Effective mass along ∇x from the ground state's density, in a face-centred cubic lattice with space group F4̄3m

In the infinite continuum, H = −∇² + (∇²√ρ)/√ρ has ground state √ρ, where

ρ = 1 − 0.9 C₁ + 0.7 C₂
C₁ = cos x cos y cos z
C₂ = sin x sin y sin z

For small k along ∇x the lowest band is φ|k|². Bound φ = m/m*, which is also a mean-field condensate's superfluid fraction at this density.

Bounds are rounded outwards (lower ones down, upper ones up). Percentages come from the printed numbers.

For periodic u, the state √ρ exp(iκ(x + u)) has energy κ²J, where J = ⟨ρ|∇(x + u)|²⟩ is a mean over the cell. The best u is exact to order κ², so φ = min J. Subdividing the cell proves 0.09 ≤ ρ ≤ 1.91, so φ ≥ 0.09. By Cauchy–Schwarz, any conserved current also gives a lower bound. A uniform one gives φ ≥ 1/⟨1/ρ⟩ ≥ 0.79, and straight streamlines (Leggett) the mean of each line's harmonic mean, φ ≥ 0.81. At fixed x, ρ averages to 1, so no u(x) improves on φ ≤ 1.

Any u has a residual r = ∇·ρ∇(x + u), and correcting it would lower J by exactly ⟨r (−∇·ρ∇)⁻¹ r⟩. Replacing ρ there by its extremes puts the minimum between J − R/0.09 and J − R/1.91, where R = ⟨r (−∇²)⁻¹ r⟩. These seven waves are needed, with −∇²f = tf:

wave | t | mean square
f₁ = cos x sin y sin z | 3 | 1/8
f₂ = sin x cos y cos z | 3 | 1/8
f₃ = sin 2x | 4 | 1/2
f₄ = sin 2x cos 2y + sin 2x cos 2z | 8 | 1/2
f₅ = sin 2y sin 2z | 8 | 1/4
f₆ = cos 2x sin 2y sin 2z | 12 | 1/8
f₇ = sin 2x cos 2y cos 2z | 12 | 1/8

∇x·∇C₁ = −f₂ and ∇x·∇C₂ = f₁. So u = 0 has r = 0.7 f₁ + 0.9 f₂ and R = 0.7²×(1/8)/3 + 0.9²×(1/8)/3 ≈ 0.05417, giving 0.398 ≤ φ ≤ 0.972, which gains nothing from below. Next vary u in f₁ and f₂.

−∇·(C₁∇f₁) = (1/2) f₅ + (3/4) f₆
−∇·(C₂∇f₁) = (1/4) f₃ − (1/2) f₄ + (3/4) f₇
−∇·(C₁∇f₂) = (1/4) f₃ + (1/2) f₄ + (3/4) f₇
−∇·(C₂∇f₂) = (1/2) f₅ − (3/4) f₆

With coefficients c₁ and c₂, J = 1 − 0.175 c₁ − 0.225 c₂ + 0.375 c₁² + 0.375 c₂². Near its minimum, u = 0.23 f₁ + 0.3 f₂ has J ≈ 0.9458 and
r = 0.01 f₁ + 0.02725 f₃ + 0.2155 f₄ − 0.0015 f₅ + 0.31275 f₆ + 0.08175 f₇.
Then R ≈ 0.00409 (its largest parts being 71% from f₄, 25% from f₆ and 2.3% from f₃), so 0.900 ≤ φ ≤ 0.944. The best u has the symmetry of ∇x·∇ρ, and all such waves up to a cutoff give:

symmetrized waves in u | J ≤ | φ ≥ | φ ≤ | width/(1 − φ) | time
2 with t ≤ 3 | 0.946 | 0.900 | 0.944 | 74% | 1 ms
5 with t ≤ 8 | 0.943 | 0.923 | 0.942 | 32% | 0.9 ms
11 with t ≤ 12 | 0.9412 | 0.9365 | 0.9410 | 7.6% | 0.8 ms
29 with t ≤ 27 | 0.94064 | 0.94009 | 0.94061 | 0.87% | 9 ms
66 with t ≤ 52 | 0.940561 | 0.940511 | 0.940558 | 0.079% | 2 ms
157 with t ≤ 99 | 0.9405524 | 0.9405500 | 0.9405523 | 0.0039% | 12 ms
346 with t ≤ 171 | 0.94055194 | 0.94055184 | 0.94055194 | 0.00017% | 33 ms

So 1.06320550 ≤ m*/m ≤ 1.06320562. Second order in ρ − 1 gives 1 − 0.05417, which is provably too high, by about 8.9% of 1 − φ.

Changing the modulation gives:

ρ | second order | certified φ
1 − 0.45 C₁ + 0.35 C₂ | 0.9865 | [0.9861, 0.9862]
1 + 0.7 C₂ | 0.9796 | [0.9786, 0.9787]
1 − 0.9 C₁ | 0.9663 | [0.9634, 0.9635]